Barta and Temple with polynomials for a linear-plus-quadratic potential in a ball

(a) A particle in the unit ball, with ψ = 0 on the boundary, has H = −∇² + V with V = 8r² − 4r (ħ²/2m = 1). E₀ is its lowest energy. Enclose E₀.
(b) As in (a), with V = 8r² − 12r.
(c) As in (a), with V = 8r² − 20r.

Bounds are rounded outwards (lower ones down, upper ones up), the second level without V is rounded down, and energy variances are rounded up. Gaps and percentages come from the rounded numbers as printed.

(a) The ground state has no node, so work among radial states. Here ∇²ψ = ψ″ + 2ψ′/r, with weight r².

If ψ > 0 inside, Barta's inequality gives E₀ ≥ inf U, where U = Hψ/ψ.

For ψ = (1 − r)(1 − 2r/9) = 1 − 11r/9 + 2r²/9, Hψ = 22/(9r) − 4/3 − 4r + 116r²/9 − 32r³/3 + 16r⁴/9, and
  r(1 − r)(9 − 2r)(U − 8) = 22 − 84r + 52r² + 100r³ − 96r⁴ + 16r⁵ = (r − 1/2)²[16r(r − 5/2)² + (88 − 84r)] ≥ 0
so E₀ ≥ 8.

For ψ = (1 − r)(1 + r − r²) = 1 − 2r² + r³, Hψ = 12 − 16r + 8r² + 8r³ − 20r⁴ + 8r⁵, and
  (1 + r − r²)(U − 28/3) = 8/3 − 40r/3 + 40r²/3 + 12r³ − 8r⁴ = (r − 3/8)²[(1 − r)(2 + 8r) + 407/24] + 1/1536 + r/24 ≥ 0
so E₀ ≥ 28/3 > 9.333.

Without V the second level of this sector is 4π² > 39. As
  V + 1/2 = 1/2 − 4r + 8r² = 8(r − 1/4)² ≥ 0
H's second level is E₁ ≥ 39 − 1/2 > 38 = ρ. If E₁ ≥ ρ, then (H − E₀)(H − ρ) ≥ 0, so a state of mean energy η < ρ and variance σ² gives Temple's bounds η − σ²/(ρ − η) ≤ E₀ ≤ η.

For ψ = 1 − 2r² + r³, (H − 10)ψ = 2 − 16r + 28r² − 2r³ − 20r⁴ + 8r⁵. Averaging over the normalized measure, ⟨rⁿ⟩ = 3/(n + 3). Then
  ‖ψ‖² = ⟨1 − 4r² + 2r³ + 4r⁴ − 4r⁵ + r⁶⟩ = 1 − 12/5 + 1 + 12/7 − 3/2 + 1/3 = 31/210
  (ψ, (H − 10)ψ) = ⟨2 − 16r + 24r² + 32r³ − 92r⁴ + 40r⁵ + 38r⁶ − 36r⁷ + 8r⁸⟩ = 2 − 12 + 72/5 + 16 − 276/7 + 15 + 38/3 − 54/5 + 24/11 = 23/1155
  ‖(H − 10)ψ‖² = ⟨4 − 64r + 368r² − 904r³ + 768r⁴ + 560r⁵ − 1372r⁶ + 528r⁷ + 368r⁸ − 320r⁹ + 64r¹⁰⟩ = 4 − 48 + 1104/5 − 452 + 2304/7 + 210 − 1372/3 + 792/5 + 1104/11 − 80 + 192/13 = 2138/15015
so η = 10 + (23/1155)/(31/210) = 3456/341 and σ² = (2138/15015)/(31/210) − (46/341)² < 0.947. Thus E₀ ≥ 3456/341 − 0.947/(38 − 3456/341) > 10.100.

So 10.100 ≤ E₀ ≤ 10.135, a gap of 0.35% of the kinetic energy (9.89). Numerically (uncertified) E₀ ≈ 10.1126. On the same scale the lower bounds 8.000, 9.333 and 10.100 miss it by 21%, 7.9% and 0.13%, and the upper by 0.23%.

(b) For ψ = (1 − r)(1 + 2r/7) = 1 − 5r/7 − 2r²/7, Hψ = 10/(7r) + 12/7 − 12r + 116r²/7 − 16r³/7 − 16r⁴/7, and
  r(1 − r)(7 + 2r)(U − 4) = 10 − 16r − 64r² + 124r³ − 16r⁴ − 16r⁵ = (r − 1/2)²[r(1 − r)(48 + 16r) + 48r + 40] ≥ 0
so E₀ ≥ 4.

For ψ = (1 − r)(1 + r − r²) = 1 − 2r² + r³, Hψ = 12 − 24r + 8r² + 24r³ − 28r⁴ + 8r⁵, and
  (1 + r − r²)(U − 16/3) = 20/3 − 52r/3 + 4r²/3 + 20r³ − 8r⁴ = (r − 2/3)²[r(28/3 − 8r) + 35/9] + (121/9)(r − 20/33)² ≥ 0
so E₀ ≥ 16/3 > 5.333.

As
  V + 9/2 = 9/2 − 12r + 8r² = 8(r − 3/4)² ≥ 0
H's second level is E₁ ≥ 39 − 9/2 > 34 = ρ.

For ψ = 1 − 2r² + r³, (H − 6)ψ = 6 − 24r + 20r² + 18r³ − 28r⁴ + 8r⁵. Averaging over the normalized measure, ⟨rⁿ⟩ = 3/(n + 3). Then
  ‖ψ‖² = ⟨1 − 4r² + 2r³ + 4r⁴ − 4r⁵ + r⁶⟩ = 1 − 12/5 + 1 + 12/7 − 3/2 + 1/3 = 31/210
  (ψ, (H − 6)ψ) = ⟨6 − 24r + 8r² + 72r³ − 92r⁴ − 8r⁵ + 74r⁶ − 44r⁷ + 8r⁸⟩ = 6 − 18 + 24/5 + 36 − 276/7 − 3 + 74/3 − 66/5 + 24/11 = 23/1155
  ‖(H − 6)ψ‖² = ⟨36 − 288r + 816r² − 744r³ − 800r⁴ + 2160r⁵ − 1180r⁶ − 688r⁷ + 1072r⁸ − 448r⁹ + 64r¹⁰⟩ = 36 − 216 + 2448/5 − 372 − 2400/7 + 810 − 1180/3 − 1032/5 + 3216/11 − 112 + 192/13 = 2138/15015
so η = 6 + (23/1155)/(31/210) = 2092/341 and σ² = (2138/15015)/(31/210) − (46/341)² < 0.947. Thus E₀ ≥ 2092/341 − 0.947/(34 − 2092/341) > 6.100.

So 6.100 ≤ E₀ ≤ 6.135, a gap of 0.35% of the kinetic energy (9.89). Numerically (uncertified) E₀ ≈ 6.1126. On the same scale the lower bounds 4.000, 5.333 and 6.100 miss it by 21%, 7.9% and 0.13%, and the upper by 0.23%.

(c) For ψ = (1 − r)(1 + r) = 1 − r², Hψ = 6 − 20r + 8r² + 20r³ − 8r⁴, and
  (1 − r)(1 + r)(U + 1/8) = 49/8 − 20r + 63r²/8 + 20r³ − 8r⁴ = (r − 1/2)²[r(12 − 8r) + 37/2] + (27/8)(r − 2/3)² ≥ 0
so E₀ ≥ −1/8 = −0.125.

As
  V + 12 = 12 − 20r + 8r² = (1 − r)(12 − 8r) ≥ 0
H's second level is E₁ ≥ 39 − 12 = 27 = ρ.

For ψ = 1 + r − 7r²/2 + 3r³/2, (H − 2)ψ = −2/r + 19 − 40r − 5r² + 75r³ − 58r⁴ + 12r⁵. Averaging over the normalized measure, ⟨rⁿ⟩ = 3/(n + 3). Then
  ‖ψ‖² = ⟨1 + 2r − 6r² − 4r³ + 61r⁴/4 − 21r⁵/2 + 9r⁶/4⟩ = 1 + 3/2 − 18/5 − 2 + 183/28 − 63/16 + 3/4 = 139/560
  (ψ, (H − 2)ψ) = ⟨−2/r + 17 − 14r − 229r²/2 + 477r³/2 − 51r⁴/2 − 316r⁵ + 655r⁶/2 − 129r⁷ + 18r⁸⟩ = −3 + 17 − 21/2 − 687/10 + 477/4 − 153/14 − 237/2 + 655/6 − 387/10 + 54/11 = −13/4620
  ‖(H − 2)ψ‖² = ⟨4/r² − 76/r + 521 − 1500r + 1110r² + 3482r³ − 8227r⁴ + 4346r⁵ + 5245r⁶ − 8820r⁷ + 5164r⁸ − 1392r⁹ + 144r¹⁰⟩ = 12 − 114 + 521 − 1125 + 666 + 1741 − 24681/7 + 6519/4 + 5245/3 − 2646 + 15492/11 − 348 + 432/13 = 9857/12012
so η = 2 + (−13/4620)/(139/560) = 9122/4587 and σ² = (9857/12012)/(139/560) − (52/4587)² < 3.31. Thus E₀ ≥ 9122/4587 − 3.31/(27 − 9122/4587) > 1.856.

So 1.856 ≤ E₀ ≤ 1.989, a gap of 1.3% of the kinetic energy (10.0). Numerically (uncertified) E₀ ≈ 1.9752. On the same scale the lower bounds −0.125 and 1.856 miss it by 21% and 1.2%, and the upper by 0.14%.